Vibrational levels v = 0 to 4 of ⁹Be¹⁹F⁺

The ¹Σ⁺ state of ⁹Be¹⁹F⁺, not rotating, is modelled in cm⁻¹ on the whole line by

H = −8.935 d²/dx² + V, V = 56000y² − 4000y³ + 6000y⁴ − 1000y⁵, y = 1 − e⁻ˣ < 1.

Here x = 1.8(r − 1.327) for a bond length r in Å, and the reduced mass 6.1126 u gives the kinetic coefficient K = 8.935. V was fitted to CCSD(T)/def2-TZVPP energies from 1.11 to 1.70 Å (rms error 10 cm⁻¹ about its unrounded minimum) and made to keep a single well outside that range; the rounded numbers define H.

Enclose the eigenvalues E₀ < … < E₄. Could a single Morse curve have these 5 levels? All claims are about this model, not about experiment.

Bounds, including derived ones and any figure marked "at least", are rounded outwards (lower ones down, upper ones up). Unless stated otherwise, widths and differences come from the printed numbers.

A lower bound on E₄ from a trial function needs one on E₅ first. The Morse curve M = 55700(y − 0.0014)² − 9 lies under V, since V − M ≈ 8.891 + 156y + 300y² − 4000y³ + 6000y⁴ − 1000y⁵ is never negative for y ≤ 1 (Sturm's theorem). Its levels, 1408.953(v + ½) − 8.935(v + ½)² − 9, are lower bounds by the min–max principle: E₀ ≥ 693.2, E₁ ≥ 2084.3, E₂ ≥ 3457.5, E₃ ≥ 4812.8, E₄ ≥ 6150.3 and E₅ ≥ 7469.9.

As trial functions take φ_v = exp(−(78.9 − v)x − 79.6e⁻ˣ) L_v^(157.8 − 2v)(159.2e⁻ˣ), with L a Laguerre polynomial. They are the eigenfunctions of a Morse curve close to 56614(y − 0.00251)², and their mean energies ε and variances σ² are rational. Kato's inequalities, ε − σ²/(β − ε) ≤ E_v ≤ ε + σ²/(ε − α) for E_(v−1) ≤ α < ε < β ≤ E_(v+1), pass each level's best bound so far to its neighbour. Going down, the first step is 6193.514 − 1331/(7469.9 − 6193.514) for E₄. Going up from E₀ ≤ 705.85, the first step is 2103.256 + 569.7/1397.406 for E₁.

v | ε | σ² | lower | upper
0 | 705.842 | 298.9 | 705.62 | 705.85
1 | 2103.256 | 569.7 | 2102.84 | 2103.67
2 | 3483.699 | 547.2 | 3483.29 | 3484.10
3 | 4847.131 | 666.8 | 4846.63 | 4847.63
4 | 6193.514 | 1331 | 6192.47 | 6194.51

Lehmann's method uses all functions at once: if (H − λ)(H − 7469.9) is negative on a j-dimensional space, at least j levels lie between λ and 7469.9, and as at most 5 lie below that, E_(5−j) > λ. Take exp(−(74.9 + k)x − 79.6e⁻ˣ) for k = 0, …, N − 1, which span φ₀ to φ₄ at N = 5. With Ritz values from above, the widths, in parts per million of the fundamental (1398 cm⁻¹), are as follows. The first row is the table above, and the others are taken before rounding. Only the first row's time includes optimizing the exponents.

functions | E₀ | E₁ | E₂ | E₃ | E₄ | time
one each | 160 | 590 | 580 | 720 | 1500 | 400 ms
N = 5 | 0.28 | 6.6 | 42 | 150 | 680 | 6 ms
N = 9 | <0.001 | <0.001 | 0.0023 | 0.032 | 0.34 | 9 ms
N = 13 | <0.001 | <0.001 | <0.001 | <0.001 | <0.001 | 10 ms

Combining the same 5 functions divides the width by 570 for E₀, and by 2.2 for E₄. For v = 1 and 2, ε is provably below E_v (by up to 0.044), so the mean alone would have been a false upper bound. The best of these enclosures for ⁹Be¹⁹F⁺, rounded outwards, are:

v | E_v | E_v − 2E_(v−1) + E_(v−2)
0 | [705.6498, 705.6499] | –
1 | [2103.2628, 2103.2629] | –
2 | [3483.7430, 3483.7431] | [−17.1330, −17.1326]
3 | [4847.0594, 4847.0595] | [−17.1640, −17.1636]
4 | [6193.1819, 6193.1820] | [−17.1941, −17.1937]

A Morse spectrum has equal second differences, so these levels are not one. Extrapolating it from the lowest three gives 6E₂ − 8E₁ + 3E₀ for v = 4. That lies in [6193.3042, 6193.3059], and is too high by at least 0.12 cm⁻¹.

Gaps and ratios use the printed bounds unless stated. Intermediate decimals and uncertified values are each rounded from full precision.